H at 0.5 bohr from a dielectric: a lower bound from the local energy, built term by term

An electron is kept in z > 0 by a hard wall, and is at distance b from a nucleus B of charge 1, fixed on the z axis at z = 0.5. Its distance from B's mirror image A is a. The medium behind the wall gives each charge an image of −0.2 times that charge. E is the ground-state energy. In atomic units, without the constant Coulomb energy between A and B,
  H = −∇²/2 + V, with V = 1/(5a) − 1/b − 1/(20z).
A large variational calculation gives E ≈ −0.146883 (computed), and the continuum starts at −0.00125. The task is to prove a lower bound without a basis set.

The configurations are 0 ≤ a − b ≤ 1 ≤ a + b. Let c = (a² + b² − 1)/(2ab), the cosine of the angle between the directions to A and B. Also z = (a² − b²)/2. The lowest state is unique and has no nodes, so it is a function of a and b. With Δ = ∇²,
  |∇a|² = 1, |∇b|² = 1, ∇a·∇b = c, Δa = 2/a, Δb = 2/b.

The local energy of φ = exp(−S) is
  W = Hφ/φ = V + ΔS/2 − |∇S|²/2.
For any state ψ of this form, integration by parts gives ⟨ψ|H − W|ψ⟩ = ∫|∇ψ − ψ∇φ/φ|²/2 ≥ 0, so E ≥ inf W (Barta's inequality). Here S must be finite inside the region. It may have cusps, but no kink across a surface, which would add a delta function to W. W is concave in the coefficients of S, so optimizing them is a convex problem with one constraint for each configuration, and only a few constraints are active. Adding a multiple of f to S changes W at the rate Δf/2 − ∇S·∇f. It can raise the best bound by at most its coefficient times the sum of these rates, weighted by the active constraints' Lagrange multipliers. Limits are for ε → 0⁺. Where W diverges, the constraint is that its leading coefficient is not negative, and the rates are those of that coefficient. The rates use the printed coefficients. Multipliers and optimized values are only computed. The multipliers add up to 1, apart from those where W diverges, and negligible ones are left out. “Proved” means that W ≥ the bound, with its denominators cleared, was verified rigorously for all configurations by Bernstein subdivision. Proved bounds are rounded down, and the gaps and their percentages come from the bounds and E as printed.

Start with S = αb + βa + γ ln(a² − b²), for which
  W = (5β + 1)/(5a) + (α − 1)/b − 1/(20z) − 2γa²/(a² − b²)² − 2γb²/(a² − b²)² + 4γabc/(a² − b²)² − (β + 2γa/(a² − b²))²/2 − (α − 2γb/(a² − b²))²/2 − c(α − 2γb/(a² − b²))(β + 2γa/(a² − b²)).
With γ = −0.14, β = −0.2 and α = 1.11, E ≥ −0.43 is proved, which leaves a gap of 0.28 to the computed E.
At the optimum, the active constraints are:
  (1) a = 1/ε + 0.5 + 1.2ε, b = 1/ε + 0.5 − 1.2ε (far away): W → −α²/2 − αβ − β²/2 − 25γ²/288 − 25γ/288 − 1/48, multiplier 0.77
  (2) a = 0.79, b = 0.21 (between A and B): multiplier 0.23
Constraint (2) lies on a = 0.5 + 0.5ℓ, b = 0.5 − 0.5ℓ for some ℓ, where
  W = −γ(1 + ℓ)²/(2ℓ²) − γ(1 − ℓ²)/ℓ² − γ(1 − ℓ)²/(2ℓ²) − 1/(10ℓ) + 2(5β + 1)/(5(1 + ℓ)) + 2(α − 1)/(1 − ℓ) − (γ(1 + ℓ)/ℓ + γ(1 − ℓ)/ℓ − α + β)²/2.

Each new term comes from a scan of simple ones, with constants sized from the variational wave function. Every candidate in turn is added, with all the coefficients roughly optimized, and one is picked by how much of the gap it closes, with a penalty for a long Δf. The other candidates shown are sampled afterwards, favouring those that gain, but leaving out any that beat it or nearly tie. Pairs of the candidates shown are tried too, though some may be skipped. A pair is kept only if it looks clearly better than those tried that include the term picked and have no tiny coefficient. The search also tries dropping a term that it added earlier, or changing any constant in it. These tries are reported only when they are adopted.

Round 1. About 60 candidates are tried for a term δf, including these:
  f = b/a, Δf = 2/(ab) − 2c/a².
  f = ln(10 + a + b), Δf = 2/(a(10 + a + b)) + 2/(b(10 + a + b)) − 2(1 + c)/(10 + a + b)².
  f = ln(a + b), Δf = 2/(a(a + b)) + 2/(b(a + b)) − 2(1 + c)/(a + b)².
  f = ln(10 + a²), Δf = 6/(10 + a²) − 4a²/(10 + a²)².
  f = ln(3 + a + b), Δf = 2/(a(3 + a + b)) + 2/(b(3 + a + b)) − 2(1 + c)/(3 + a + b)².
  f = (a − b)³, Δf = −6a²/b + 30a + 6b²/a − 30b − 12ac + 12bc.
With all the coefficients optimized again:
  f | rates at (1), (2) | weighted sum | best δ | bound
  b/a | 0, 4.8 | 1.1 | 0.47 | −0.186
  ln(10 + a + b) | 0, 0.55 | 0.13 | 11 | −0.246
  ln(a + b) | 0, 6.0 | 1.4 | 0.56 | −0.166
  ln(10 + a²) | 0, 0.54 | 0.12 | 0.15 | −0.409
  ln(3 + a + b) | 0, 1.5 | 0.35 | 2.5 | −0.214
  (a − b)³ | 0, 7.1 | 1.6 | 0.081 | −0.343
Keep ln(a + b), so that S = αb + βa + γ ln(a² − b²) + δ ln(a + b).
With δ = 0.57, γ = −0.88, β = 0.07 and α = 0.43, E ≥ −0.1663 is proved, which leaves a gap of 0.019.
At the optimum, the active constraints are:
  (1) a = 3.49, b = 3.12: multiplier 0.73
  (2) a = 2.7, b = 1.7 (on the axis): multiplier 0.27
  (3) a = 1 + ε, b = ε (at B): εW → α + δ − 1, multiplier 0.066
Constraint (2) lies on a = 1 + b, where
  W = (α − 1)/b + δ/(b(1 + 2b)) − 1/(10(1 + 2b)) + δ/((1 + 2b)(1 + b)) − 2γ(1 + b)²/(1 + 2b)² − 2δ/(1 + 2b)² + 4γb(1 + b)/(1 + 2b)² − 2γb²/(1 + 2b)² + (5β + 1)/(5(1 + b)) − (α + β + 2γ(1 + b)/(1 + 2b) + 2δ/(1 + 2b) − 2γb/(1 + 2b))²/2.

Round 2. About 60 candidates are tried for a term ηf, including these:
  f = (a − b)⁴, Δf = 8(a − b)³/a − 8(a − b)³/b + 24(1 − c)(a − b)².
  f = a/(a + b), Δf = 2/(a(a + b)) − 2(2 + c)/(a + b)² − 2a/(b(a + b)²) + 4a(1 + c)/(a + b)³.
  f = a²/(2 + a), Δf = 6/(2 + a) − 6a/(2 + a)² + 2a²/(2 + a)³.
  f = ln(50 + a²), Δf = 6/(50 + a²) − 4a²/(50 + a²)².
With all the coefficients optimized again:
  f | rates at (1), (2), (3) | weighted sum | best η | bound
  (a − b)⁴ | 0.099, −0.87, −4 | −0.43 | −0.014 | −0.1620
  a/(a + b) | 0.016, −0.0075, −1 | −0.056 | −0.11 | −0.1606
  a²/(2 + a) | 0.015, 0.048, 0 | 0.024 | 0.35 | −0.1582
  ln(50 + a²) | 0.0086, 0.014, 0 | 0.010 | 0.84 | −0.1588
Keep a²/(2 + a), so that S = αb + βa + γ ln(a² − b²) + δ ln(a + b) + ηa²/(2 + a).
With η = 0.4, δ = 0.62, γ = −0.87, β = −0.305 and α = 0.424, E ≥ −0.1585 is proved, which leaves a gap of 0.012.
At the optimum, the active constraints are:
  (1) a = 5, b = 4.7: multiplier 0.511
  (2) a = 2.6, b = 1.6 (on the axis): multiplier 0.48
  (3) a = 0.725, b = 0.275 (between A and B): multiplier 0.009

Round 3. About 60 candidates are tried for a term ζf, including these:
  f = ln(5 + b²), Δf = 6/(5 + b²) − 4b²/(5 + b²)².
  f = ln(100 + a² + b²), Δf = 4(301 + a² + b²)/(100 + a² + b²)².
  f = (a − b)³.
  f = ln(1 + b), Δf = 2/(b(1 + b)) − 1/(1 + b)².
  f = b/a.
  f = 1/(2 + a² − b²), Δf = 8/(2 + a² − b²)³.
With all the coefficients optimized again:
  f | rates at (1), (2), (3) | weighted sum | best ζ | bound
  ln(5 + b²) | −0.12, 0.17, 0.11 | 0.021 | 0.074 | −0.1570
  ln(100 + a² + b²) | −0.0244, 0.0270, 0.0991 | 0.0014 | 0.16 | −0.1580
  (a − b)³ | 0.064, −0.72, 9.4 | −0.23 | −0.016 | −0.1557
  ln(1 + b) | −0.064, 0.042, −0.92 | −0.021 | −0.057 | −0.1574
  b/a | −0.0250, 0.0445, −1.47 | −0.0046 | −0.098 | −0.1578
  1/(2 + a² − b²) | −0.0035, 0.034, −1.2 | 0.0037 | 0.40 | −0.1575
Keep (a − b)³, so that S = αb + βa + γ ln(a² − b²) + δ ln(a + b) + ηa²/(2 + a) + ζ(a − b)³.
With ζ = −0.016, η = 0.4, δ = 0.64, γ = −0.9, β = −0.25 and α = 0.363, E ≥ −0.1561 is proved, which leaves a gap of 0.0092.
At the optimum, the active constraints are:
  (1) a = 2.44, b = 1.58: multiplier 0.544
  (2) a = 7.06, b = 6.86: multiplier 0.45
  (3) a = 0.74, b = 0.26 (between A and B): multiplier 0.006

Round 4. About 50 candidates are tried for a term κf, including these:
  f = ln(a² + b²), Δf = 4(1 + a² + b²)/(a² + b²)².
  f = b²/(10 + b), Δf = 6/(10 + b) − 6b/(10 + b)² + 2b²/(10 + b)³.
  f = ln(20 + a² − b²), Δf = −4/(20 + a² − b²)².
  f = ln(5 + b²).
With all the coefficients optimized again:
  f | rates at (1), (2), (3) | weighted sum | best κ | bound
  ln(a² + b²) | −0.0098, −0.11, 15 | 0.035 | 0.034 | −0.1548
  b²/(10 + b) | 0.14, −0.21, 0.075 | −0.018 | −0.033 | −0.1554
  ln(20 + a² − b²) | −0.011, 0.044, 0.41 | 0.016 | 0.15 | −0.1542
  ln(5 + b²) | 0.17, −0.11, 0.16 | 0.044 | 0.087 | −0.1530
Keep ln(5 + b²), so that S = αb + βa + γ ln(a² − b²) + δ ln(a + b) + ηa²/(2 + a) + ζ(a − b)³ + κ ln(5 + b²).
With κ = 0.09, ζ = −0.03, η = 0.55, δ = 0.71, γ = −0.942, β = −0.312 and α = 0.237, E ≥ −0.1532 is proved, which leaves a gap of 0.0063.

In all, S = 0.237b − 0.312a − 0.942 ln(a² − b²) + 0.71 ln(a + b) + 0.55a²/(2 + a) − 0.03(a − b)³ + 0.09 ln(5 + b²)
gives E ≥ −0.1532. The gap is 2.2% of the first one, and 4.3% of the binding energy. Optimized, all the terms give −0.1530, and leaving out one that was added earlier would give:
  without ln(a + b): −0.228
  without a²/(2 + a): −0.1608
  without (a − b)³: −0.1570